Three-index conditions on a few orbitals: silylphosphaethyne (H₃SiCP) with C–P at 1.9 Å, (8e, 8o)

The model geometry is C3v, with these bond lengths in Å: C–P 1.55; Si–C 1.84; each Si–H 1.49. Angles: P–C–Si 180°, H1–Si–C 110°. From there C–P is set to 1.9 Å, the pieces moving rigidly. H is the Coulomb Hamiltonian of 8 electrons in the 8 natural orbitals of a ¹A′ CASSCF/cc-pVDZ solution, with 15 inner orbitals (12 a′, 3 a″) kept full. This finite model is defined by its integrals in double precision, and its lower bounds say nothing about the continuum.

Orbitals (Cs labels; main atomic weights):
1 (a′): σ(Si–C); C 2s 41%, Si 3p 27%, C 2p 24%
2 (a′): σ(C–P); P 3p 45%, C 2p 32%
3 (a′), 4 (a″): π(C–P); P 3p 52%, C 2p 46%
5 (a′), 6 (a″): π*(C–P); C 2p 52%, P 3p 47%
7 (a′): σ*(C–P); P 3p 49%, C 2s 22%
8 (a′): σ*(Si–C); Si 3p 37%, C 2p 22%, Si 3s 20%

The determinant Φ with occupations |22220000⟩ lies at −669.1270 hartree. E is H's lowest singlet eigenvalue, in millihartree (mEh) from there, and −E will be called the correlation energy. On which orbitals must T1 and T2′ be imposed to mend the DQG lower bound?

Energy bounds are rounded outwards (lower ones down, upper ones up). The gaps and percentages that follow come from the printed numbers.

⟨H⟩ is linear in the one- and two-electron density matrices (the moments), so its minimum under conditions that every state obeys is a lower bound, here certified in interval arithmetic. The minimizing moments are called the optimum. With annihilators a, occupations n = a†a and their total N, ⟨B†B⟩ ≥ 0 for any linear combination B of monomials aa (D), a†a† (Q) or a†a (G). For aaa (T1) or a†aa (T2), the three-electron terms cancel in ⟨B†B + BB†⟩ ≥ 0. T2′ is ⟨B†B + CC†⟩ ≥ 0, where C is of type a†aa and B adds single annihilators to it. The moments are spin-invariant, and obey the sum rules ⟨X(N − 8)⟩ = ⟨XS_z⟩ = 0 for X = 1 or a†a.

Full CI (924 ¹A′ functions) gives a state Ψ with the leading weights |22220000⟩ 0.815, |22022000⟩ 0.043, |22200200⟩ 0.043, |22111100⟩ 0.037, |21121010⟩ 0.012, |21210110⟩ 0.012 and occupations 1.978, 1.951, 1.834, 1.834, 0.168, 0.168, 0.050, 0.018. Ψ proves E ≤ −171.71 and is numerically exact, so a lower bound's gap to that is its own slack. DQG gives E ≥ −192.5 in 0.2 s, a gap of 20.79 mEh, or 12% of the correlation energy.

Restricted to k orbitals, T1 and T2′ are matrices with one row for each operator, or k(2k² − k + 1) spin-adapted rows. The DQG optimum, with (uncertified) occupations 1.967, 1.942, 1.819, 1.819, 0.183, 0.183, 0.058, 0.029, violates them by over 10⁻⁵ on 6 of the 28 pairs, 45 of the 56 triples and 69 of the 70 quadruples of orbitals. An eigenvalue is the least value of a condition's mean square over B with coefficients of norm 1. Each line below adds the conditions on one of the most violated sets to DQG, or on all sets of a size at once, as separate matrices.
orbitals | rows | lowest eigenvalue | E ≥ | DQG gap closed
{7,8} | 14 | −0.0034 | −192.4 | 0.5%
{1,2} | 14 | −0.00054 | −192.5 | 0%
{1,2,8} | 48 | −0.0064 | −191.9 | 2.9%
{2,7,8} | 48 | −0.0055 | −192.2 | 1.4%
{2,4,5} | 48 | −0.0046 | −192.5 | 0%
{1,2,7,8} | 116 | −0.012 | −187.80 | 23%
{3,4,5,6} | 116 | −0.010 | −192.1 | 1.9%
{2,4,5,6} | 116 | −0.0074 | −192.3 | 1.0%
{2,3,5,6} | 116 | −0.0074 | −192.3 | 1.0%
all pairs | 392 | – | −192.4 | 0.5%
all triples | 2688 | – | −191.06 | 6.9%
all quadruples | 8120 | – | −185.17 | 35%

Now grow the best of those quadruples, 1 [σ(Si–C)], 2 [σ(C–P)], 7 [σ*(C–P)] and 8 [σ*(Si–C)], by adding each time the orbital that exposes the lowest eigenvalue. The DQG optimum violates T1 on the set. Take B₁ = a₈↓a₂↑a₁↑ and B₂ = a₇↑a₂↓a₂↑ (braces are anticommutators).
rounded mean of | Ψ | DQG
{B₁†, B₁} = n₁↑n₂↑n₈↓ + (1−n₁↑)(1−n₂↑)(1−n₈↓) = 1 − n₁↑ − n₂↑ − n₈↓ + n₁↑n₂↑ + n₁↑n₈↓ + n₂↑n₈↓ | 0.0028 | 0.0023
{B₂†, B₂} = n₂↑n₂↓n₇↑ + (1−n₂↑)(1−n₂↓)(1−n₇↑) | 0.0025 | 0.0007
{B₁†, B₂} = −[n₂↑ + (1−n₂↑)]a†₁↑a†₈↓a₇↑a₂↓ = −a†₁↑a†₈↓a₇↑a₂↓ | −0.0004 | −0.0027
In the last column the cross term's size exceeds the Cauchy–Schwarz limit √(0.0023×0.0007) = 0.0013. For B = B₁ + B₂, ⟨B†B + BB†⟩ = 0.0023 + 0.0007 − 2×0.0027 = −0.0024, against 0.0045 in Ψ.
The DQG optimum violates T2′ on the set. Take B₁ = a†₇↓a₈↓a₁↑ and B₂ = a†₇↑a₈↑a₁↑.
rounded mean of | Ψ | DQG
{B₁†, B₁} = n₁↑(1−n₇↓)n₈↓ + (1−n₁↑)n₇↓(1−n₈↓) = n₇↓ − n₁↑n₇↓ + n₁↑n₈↓ − n₇↓n₈↓ | 0.0035 | 0.0003
{B₂†, B₂} = n₁↑(1−n₇↑)n₈↑ + (1−n₁↑)n₇↑(1−n₈↑) | 0.0021 | 0.0000
{B₁†, B₂} = −[n₁↑ + (1−n₁↑)]a†₇↑a†₈↓a₈↑a₇↓ = −a†₇↑a†₈↓a₈↑a₇↓ | 0.0001 | −0.0019
In the last column B₂ has a mean square of about zero, which by Cauchy–Schwarz leaves no room for such a cross term. For B = B₁ + B₂, ⟨B†B + BB†⟩ = 0.0003 + 0.0000 − 2×0.0019 = −0.0035, against 0.0058 in Ψ. With 116 rows on {1,2,7,8} (0.3 s), E ≥ −187.80: 23% of the DQG gap is closed.

Adding orbital 3, 4, 5 or 6 would expose an eigenvalue of −0.0018, −0.0018, −0.0012 or −0.0012, so 3 [π(C–P)] is next. The previous optimum violates T1 on the enlarged set. Take B₁ = a₂↑a₁↓a₁↑, B₂ = a₃↓a₃↑a₂↑, B₃ = a₈↓a₇↑a₂↑ and B₄ = a₇↓a₇↑a₂↑.
rounded mean of | Ψ | optimum
{B₁†, B₁} = n₁↑n₁↓n₂↑ + (1−n₁↑)(1−n₁↓)(1−n₂↑) = 1 − n₁↑ − n₁↓ − n₂↑ + n₁↑n₁↓ + n₁↑n₂↑ + n₁↓n₂↑ | 0.96165 | 0.95910
{B₂†, B₂} = n₂↑n₃↑n₃↓ + (1−n₂↑)(1−n₃↑)(1−n₃↓) | 0.87724 | 0.86561
{B₃†, B₃} = n₂↑n₇↑n₈↓ + (1−n₂↑)(1−n₇↑)(1−n₈↓) | 0.00414 | 0.00229
{B₄†, B₄} = n₂↑n₇↑n₇↓ + (1−n₂↑)(1−n₇↑)(1−n₇↓) | 0.00233 | 0.00213
{B₁†, B₂} = [n₂↑ + (1−n₂↑)]a†₁↑a†₁↓a₃↓a₃↑ = a†₁↑a†₁↓a₃↓a₃↑ | 0.00684 | 0.01208
{B₁†, B₃} = [n₂↑ + (1−n₂↑)]a†₁↑a†₁↓a₈↓a₇↑ = a†₁↑a†₁↓a₈↓a₇↑ | 0.01055 | 0.01366
{B₁†, B₄} = [n₂↑ + (1−n₂↑)]a†₁↑a†₁↓a₇↓a₇↑ = a†₁↑a†₁↓a₇↓a₇↑ | −0.01156 | −0.01548
{B₂†, B₃} = [n₂↑ + (1−n₂↑)]a†₃↑a†₃↓a₈↓a₇↑ = a†₃↑a†₃↓a₈↓a₇↑ | 0.00273 | 0.00867
{B₂†, B₄} = [n₂↑ + (1−n₂↑)]a†₃↑a†₃↓a₇↓a₇↑ = a†₃↑a†₃↓a₇↓a₇↑ | −0.02000 | −0.04122
{B₃†, B₄} = [n₂↑n₇↑ − (1−n₂↑)(1−n₇↑)]a†₈↓a₇↓ = −(1 − n₂↑ − n₇↑)a†₈↓a₇↓ | −0.00008 | 0.00009
For B = B₁ + 2B₂ − 11B₃ + 35B₄, the last column gives ⟨B†B + BB†⟩ = 0.95910 + 4×0.86561 + 121×0.00229 + 1225×0.00213 + 4×0.01208 − 22×0.01366 − 70×0.01548 − 44×0.00867 − 140×0.04122 − 770×0.00009 = −0.24950, against 3.95334 in Ψ.
The previous optimum violates T2′ on the enlarged set. Take B₁ = a†₁↓a₈↑a₃↑ and B₂ = a†₃↓a₈↑a₁↑.
rounded mean of | Ψ | optimum
{B₁†, B₁} = (1−n₁↓)n₃↑n₈↑ + n₁↓(1−n₃↑)(1−n₈↑) = n₁↓ − n₁↓n₃↑ − n₁↓n₈↑ + n₃↑n₈↑ | 0.0853 | 0.0905
{B₂†, B₂} = n₁↑(1−n₃↓)n₈↑ + (1−n₁↑)n₃↓(1−n₈↑) | 0.0029 | 0.0010
{B₁†, B₂} = −[n₈↑ + (1−n₈↑)]a†₃↑a†₃↓a₁↓a₁↑ = −a†₃↑a†₃↓a₁↓a₁↑ | −0.0068 | −0.0121
In the last column the cross term's size exceeds the Cauchy–Schwarz limit √(0.0905×0.0010) = 0.0095. For B = B₁ + 6B₂, ⟨B†B + BB†⟩ = 0.0905 + 36×0.0010 − 12×0.0121 = −0.0187, against 0.1081 in Ψ. With 230 rows on {1,2,3,7,8} (0.5 s), E ≥ −187.49: 24% of the DQG gap is closed.

Adding orbital 4, 5 or 6 would expose an eigenvalue of −0.0064, −0.0080 or −0.0054, so 5 [π*(C–P)] is next. The previous optimum violates T1 on the enlarged set. Take B₁ = a₇↑a₃↓a₂↑ and B₂ = a₅↑a₃↓a₃↑.
rounded mean of | Ψ | optimum
{B₁†, B₁} = n₂↑n₃↓n₇↑ + (1−n₂↑)(1−n₃↓)(1−n₇↑) = 1 − n₂↑ − n₃↓ − n₇↑ + n₂↑n₃↓ + n₂↑n₇↑ + n₃↓n₇↑ | 0.0058 | 0.0039
{B₂†, B₂} = n₃↑n₃↓n₅↑ + (1−n₃↑)(1−n₃↓)(1−n₅↑) | 0.0027 | 0.0002
{B₁†, B₂} = [n₃↓ + (1−n₃↓)]a†₂↑a†₇↑a₅↑a₃↑ = a†₂↑a†₇↑a₅↑a₃↑ | −0.0016 | −0.0030
In the last column the cross term's size exceeds the Cauchy–Schwarz limit √(0.0039×0.0002) = 0.0009. For B = B₁ + B₂, ⟨B†B + BB†⟩ = 0.0039 + 0.0002 − 2×0.0030 = −0.0019, against 0.0053 in Ψ.
The previous optimum violates T2′ on the enlarged set. Take B₁ = a†₇↓a₂↑a₁↑, B₂ = a†₃↓a₅↑a₁↑, B₃ = a†₂↓a₈↑a₁↑ and B₄ = a†₁↓a₈↑a₁↑.
rounded mean of | Ψ | optimum
{B₁†, B₁} = n₁↑n₂↑(1−n₇↓) + (1−n₁↑)(1−n₂↑)n₇↓ = n₇↓ + n₁↑n₂↑ − n₁↑n₇↓ − n₂↑n₇↓ | 0.9525 | 0.9478
{B₂†, B₂} = n₁↑(1−n₃↓)n₅↑ + (1−n₁↑)n₃↓(1−n₅↑) | 0.0688 | 0.0738
{B₃†, B₃} = n₁↑(1−n₂↓)n₈↑ + (1−n₁↑)n₂↓(1−n₈↑) | 0.0034 | 0.0034
{B₄†, B₄} = n₁↑(1−n₁↓)n₈↑ + (1−n₁↑)n₁↓(1−n₈↑) | 0.0031 | 0.0026
{B₁†, B₂} = −[n₁↑ + (1−n₁↑)]a†₂↑a†₃↓a₇↓a₅↑ = −a†₂↑a†₃↓a₇↓a₅↑ | 0.0381 | 0.0398
{B₁†, B₃} = [n₁↑ + (1−n₁↑)]a†₂↑a†₂↓a₈↑a₇↓ = a†₂↑a†₂↓a₈↑a₇↓ | 0.0094 | 0.0161
{B₁†, B₄} = −[n₁↑ + (1−n₁↑)]a†₁↓a†₂↑a₈↑a₇↓ = −a†₁↓a†₂↑a₈↑a₇↓ | −0.0048 | −0.0181
{B₂†, B₃} = −[n₁↑ + (1−n₁↑)]a†₂↓a†₅↑a₈↑a₃↓ = −a†₂↓a†₅↑a₈↑a₃↓ | −0.0002 | 0.0003
{B₂†, B₄} = −[n₁↑ + (1−n₁↑)]a†₁↓a†₅↑a₈↑a₃↓ = −a†₁↓a†₅↑a₈↑a₃↓ | 0.0076 | 0.0115
{B₃†, B₄} = −[n₁↑n₈↑ − (1−n₁↑)(1−n₈↑)]a†₁↓a₂↓ = (1 − n₁↑ − n₈↑)a†₁↓a₂↓ | 0.0007 | 0.0013
For B = B₁ − 4B₂ − 10B₃ + 21B₄, the last column gives ⟨B†B + BB†⟩ = 0.9478 + 16×0.0738 + 100×0.0034 + 441×0.0026 − 8×0.0398 − 20×0.0161 − 42×0.0181 + 80×0.0003 − 168×0.0115 − 420×0.0013 = −0.2394, against 1.4792 in Ψ. With 402 rows on {1,2,3,5,7,8} (1.2 s), E ≥ −184.24: 40% of the DQG gap is closed.

Adding orbital 4 or 6 would expose an eigenvalue of −0.011 or −0.011, so 4 [π(C–P)] is next. With 644 rows on {1,2,3,4,5,7,8} (1.8 s), E ≥ −181.70: 52% of the DQG gap is closed.

Orbital 6 [π*(C–P)] comes last. With 968 rows on {1,2,3,4,5,6,7,8} (3.7 s), E ≥ −174.06: 89% of the DQG gap is closed, and 2.35 mEh (1.4% of the correlation energy) is left.

Leaving one orbital out loses part of the full gain, from DQG to T1 and T2′ on all orbitals:
orbital | occupation in Ψ | E ≥ | share of the full gain lost
1 [σ(Si–C)] | 1.978 | −186.16 | 66%
2 [σ(C–P)] | 1.951 | −185.44 | 62%
3 [π(C–P)] | 1.834 | −181.66 | 41%
4 [π(C–P)] | 1.834 | −181.66 | 41%
5 [π*(C–P)] | 0.168 | −181.70 | 41%
6 [π*(C–P)] | 0.168 | −181.70 | 41%
7 [σ*(C–P)] | 0.050 | −184.78 | 58%
8 [σ*(Si–C)] | 0.018 | −182.17 | 44%

So 7 of the 8 orbitals, with 67% of the rows, bring 59% of what all 8 gain.